Ising model on the hcp lattice: how to share the energy among clusters

The infinite hcp lattice consists of the integer points (x, y, z) with x − y ≡ 0 mod 3 for even z and x − y ≡ 1 mod 3 for odd z, with metric R² = x² + xy + y² + 2z². Each site has a spin σ = ±1, and H = Σ J σᵢσⱼ − Σ h σᵢ, counting each pair once, with couplings labelled by symmetry class.

class | R² | example | pairs per site
1 | 3 | (0,0,0) to (1,1,0), Δz = 0 | 3
1′ | 3 | (0,0,0) to (1,0,1), Δz = ±1 | 3

Bound the ground-state energy per site, E₀, for (J₁, J₁′, h) = (3, 1, 11), (1, 1, 3) and (8, −5, 7).

With spatial averages M = ⟨σ⟩ and C = ⟨σᵢσⱼ⟩, the energy per site is E = 3J₁C₁ + 3J₁′C₁′ − hM. If a cluster's energy ε averages to E over its symmetry images, then E₀ ≥ min ε. Equal shares divide each coefficient by the number of such terms in the cluster. Optimized shares, from a linear program, move weight between terms that are congruent under the lattice's symmetries. Consistent marginals also allow differences of congruent products that are not in H, which average to zero too. Every bound is checked exactly on all states. The clusters need not be nested, and a site's letter also stands for its value.

sites | cluster | terms in M, C₁, C₁′ | states up to symmetry
6 | a (0,0,0), b (1,1,0), c (−1,2,0), d (1,0,1), e (−1,1,1), f (0,2,1) | 6, 6, 6 | 13
8 | a (1,0,−1), b (1,−2,0), c (2,−1,0), d (0,0,0), e (3,0,0), f (1,1,0), g (−1,2,0), k (1,0,1) | 8, 9, 6 | 60
9 | a (0,0,0), b (1,1,0), c (−1,2,0), d (1,0,1), e (−1,1,1), f (0,2,1), g (0,0,2), k (1,1,2), l (−1,2,2) | 9, 9, 12 | 74
10 | a (2,−1,0), b (0,0,0), c (3,0,0), d (1,1,0), e (−1,2,0), f (2,2,0), g (0,3,0), k (1,0,1), l (2,1,1), m (0,2,1) | 10, 15, 9 | 208
12 | a (1,0,−1), b (−1,1,−1), c (0,2,−1), d (2,−1,0), e (0,0,0), f (−2,1,0), g (1,1,0), k (−1,2,0), l (0,3,0), m (1,0,1), o (−1,1,1), p (0,2,1) | 12, 15, 18 | 484

The 6-site cluster can be checked by hand. The table below lists its states up to symmetry, with their sums of the terms in M, C₁, C₁′, and their energies.
For (3, 1, 11), equal shares for (M, C₁, C₁′) are (−11/6, 3/2, 1/2), which gives ε₁ ≥ −23/3.
For (1, 1, 3), equal shares are (−1/2, 1/2, 1/2), which gives ε₂ ≥ −3.
For (8, −5, 7), equal shares are (−7/6, 4, −5/2), which gives ε₃ ≥ −46/3.

abcdef | sums of its terms | 6ε₁ | 2ε₂ | 6ε₃
++++++ | 6, 6, 6 | 6 | 6 | 12
+++++− | 4, 2, 2 | −20 | 0 | −10
++++−− | 2, 2, −2 | −10 | −2 | 64
+++−−− | 0, 6, −6 | 36 | 0 | 234
++−++− | 2, −2, 2 | −34 | −2 | −92
++−+−− | 0, −2, 2 | −12 | 0 | −78
++−−++ | 2, −2, −2 | −46 | −6 | −32
++−−+− | 0, −2, −2 | −24 | −4 | −18
++−−−− | −2, 2, −2 | 34 | 2 | 92
+−−+−− | −2, −2, 2 | 10 | 2 | −64
+−−−−+ | −2, −2, −2 | −2 | −2 | −4
+−−−−− | −4, 2, 2 | 68 | 8 | 46
−−−−−− | −6, 6, 6 | 138 | 18 | 96

For (3, 1, 11), take σ = −1 only where y ≡ 0 mod 3 (6-site cell). Its moments (M, C₁, C₁′) are (1/3, −1/3, 1/9), so E₀ ≤ −19/3. The table gives a lowest state of each cluster under equal shares, and its lower bounds. Gaps, in brackets, are relative to the ordering energy (a uniformly random configuration’s energy minus this one’s), 19/3. Consistent marginals gain nothing over optimized shares on these clusters. An entry “same” repeats the bound to its left.

sites | lowest state | equal | optimized
6 | ++−−++ | −23/3 (21%) | same
8 | +++−+−++ | −19/2 (50%) | −19/3
9 | ++−−++++− | −23/3 (21%) | same
10 | +++−+++++− | −103/15 (8.4%) | −19/3
12 | ++−+−++−+++− | −7 (11%) | −19/3

So E₀ = −19/3. On 8 sites equal shares pick +++−+−++, which, averaged over the cluster's symmetries, gives ⟨c⟩ = −1/3 but ⟨a⟩ = 1, although these are congruent.

For (1, 1, 3), take σ = −1 only where x + y ≡ 0 mod 2 (4-site cell, B19 order). Its moments are (0, −1/3, −1/3), so E₀ ≤ −2. Gaps, in brackets, are relative to the ordering energy, 2. Consistent marginals gain nothing over optimized shares on these clusters.

sites | lowest state | equal | optimized
6 | ++−−++ | −3 (50%) | same
8 | ++−−+−++ | −19/4 (138%) | −2
9 | ++−−++++− | −3 (50%) | same
10 | +++−−−+−++ | −13/5 (30%) | −2
12 | ++−+−−−++++− | −5/2 (25%) | −2

So E₀ = −2. On 8 sites equal shares pick ++−−+−++, which gives ⟨cd⟩ = 1 but ⟨bc⟩ = −1.

For (8, −5, 7), take σ = −1 only where x + y + z ≡ 0 mod 2 (4-site cell). Its moments are (0, −1/3, 1/3), so E₀ ≤ −13. Gaps, in brackets, are relative to the ordering energy, 13. Consistent marginals gain nothing over optimized shares on these clusters.

sites | lowest state | equal | optimized
6 | ++−++− | −46/3 (18%) | same
8 | +−++−+−+ | −99/4 (90%) | −13
9 | ++−++−++− | −46/3 (18%) | same
10 | ++−+−+−++− | −218/15 (12%) | −13
12 | ++−+++−−+++− | −46/3 (18%) | −13

So E₀ = −13.

The linear programs for the two largest clusters took 0.1 s on 10 sites and 0.2 s on 12 sites.